Bounds on the barrier to linearity of H₂BOH

H₂BOH has a symmetric H₂B–O unit in the yz plane, with z pointing from B to O, and H′ turned about z by τ from the +y side. The geometries, and the symmetries whose lowest states are wanted, are (each labelled in its own group):
∠BOH′ | B–H | B–O | O–H′ | ∠HBO | τ | state | configuration
113° | 1.21 Å | 1.35 Å | 0.97 Å | 119° | 0° | ¹A′ in Cs | 5a′² 6a′² 1a″² 7a′²
160° | 1.21 Å | 1.33 Å | 0.95 Å | 119° | 0° | ¹A′ in Cs | 5a′² 6a′² 1a″² 7a′²
180° | 1.22 Å | 1.33 Å | 0.95 Å | 120° | 0° | ¹A₁ in C₂v | 5a₁² 1b₂² 1b₁² 2b₂²

At each geometry Ĥ is the Coulomb Hamiltonian of 8 electrons (8 more are frozen) in 9 orbitals: the highest occupied orbitals of restricted Hartree–Fock in cc-pVDZ, and the virtual combinations that complete the STO-3G space by largest overlap. Its rounded integrals define a finite-basis problem, not the continuum one. Bound the energy differences, in mEh, from k Lanczos steps on each Hartree–Fock (HF) determinant. Bounds are rounded outwards. Widths are taken from the printed bounds; other table entries, intermediate steps and diagnostics use unrounded values.

As exceptions, Ritz differences, bounds on differences and percentages based on them come from bounds that are already rounded. The percentage after “at least” is rounded down.

Count each spectrum from its own HF energy (−101.332 Eh at 113°), so that the first Lanczos element is a₁ = 0. Later diagonal elements are a_k, and off-diagonal ones b_k. β is the second level rounded down, proved by an untimed Cholesky factorization of the whole matrix with its lowest state lifted. Percentages are the largest uncertified weights of excitations.
∠BOH′ | HF energy | states | second level | β | largest part of b₁² | b₁ | a₂ | b₂
113° | 0 | 2744 | 86% 1a″ → 2a″ | 403 | 9.0% 6a′ 1a″ → 2a″ 10a′ | 268.08 | 1729.81 | 577.02
160° | 23.9003 | 2744 | 85% 1a″ → 2a″ | 419 | 9.1% 5a′ 7a′ → 9a′ 10a′ | 254.82 | 1709.52 | 563.54
180° | 30.06793 | 1408 | 88% 1b₁ → 2b₁ | 421 | 16% 5a₁ 2b₂ → 7a₁ 3b₂ | 253.21 | 1693.21 | 562.75

The lowest Ritz value U is an upper bound, and Temple's U − σ²/(β − U) a lower one. Lehmann's, the best from the same moments, is the lowest level after adding the diagonal element that makes β an eigenvalue. Take k = 2. At 113°, U = 1729.81/2 − √(1729.81²/4 + 268.08²) ≈ −40.59, with the residual σ = 577.02×40.59/√(268.08² + 40.59²) = 86.38, so Temple gives −40.59 − 86.38²/443.59 ≈ −57.5. Lehmann's extra element is 403 + 577.02²/(1729.81 − 403 + 268.08²/403) = 624.2, which gives −55.5. At 180°, U = 1693.21/2 − √(1693.21²/4 + 253.21²) ≈ −37.06, with the residual σ = 562.75×37.06/√(253.21² + 37.06²) = 81.50, so Temple gives −37.06 − 81.50²/458.06 ≈ −51.6. Lehmann's extra element is 421 + 562.75²/(1693.21 − 421 + 253.21²/421) = 643.3, which gives −49.9.

To enclose the difference between 180° and 113° (uncertified, 34.09), start from that of the HF energies, add a bound on the first one's correlation energy, and subtract the opposite bound on the second's. The correlation energies shown use Lehmann's bound:
k | ms | correlation, 113° | correlation, 180° | Ritz difference (no bound) | Temple | Lehmann | width/difference
1 | 9 | [−178.4, 0] | [−152.3, 0] | 30.1 | [−122.3, 208.5] | [−122.3, 208.5] | 9.7
2 | 18 | [−55.5, −40.5] | [−49.9, −37.0] | 33.6 | [18.9, 50.6] | [20.6, 48.6] | 0.82
3 | 29 | [−46.2, −43.2] | [−42.0, −39.4] | 33.87 | [30.4, 37.8] | [31.2, 36.9] | 0.17
4 | 40 | [−45.0, −43.8] | [−40.84, −39.96] | 33.91 | [32.35, 35.91] | [33.02, 35.11] | 0.061
6 | 59 | [−44.55, −44.34] | [−40.52, −40.35] | 34.06 | [33.52, 34.75] | [33.88, 34.27] | 0.011
8 | 78 | [−44.509, −44.481] | [−40.488, −40.468] | 34.08 | [34.004, 34.179] | [34.060, 34.109] | 0.0014

Against the uncertified −44.50 and −40.484, the printed upper bounds at k = 4 are off by 0.7 and 0.524, which cancel to 0.176 in their difference. In the enclosure they add, along with Lehmann's 0.5 and 0.356, to 2.08 before its own rounding. The first row to prove that 180° lies above 113° is k = 2. Correlation within this space raises the difference by at least 13%.

∠BOH′ | largest weights (uncertified) | correlation, k = 8 | above 113° | kJ/mol | CCSD(T), kJ/mol
113° | 97% RHF | [−44.509, −44.481] | 0 | 0 | 0
160° | 97% RHF | [−40.615, −40.594] | [27.766, 27.816] | [72.89, 73.04] | 70.3
180° | 97% RHF | [−40.488, −40.468] | [34.060, 34.109] | [89.42, 89.56] | 86

No other symmetry of the same spin in this space falls below these bounds. So in this model any path from 113° through the 180° geometry climbs at least 89.42 kJ/mol; other paths are not bounded. The last column, uncertified, correlates the valence electrons in all of cc-pVDZ. It puts 180° 3.9% below the middle of its interval.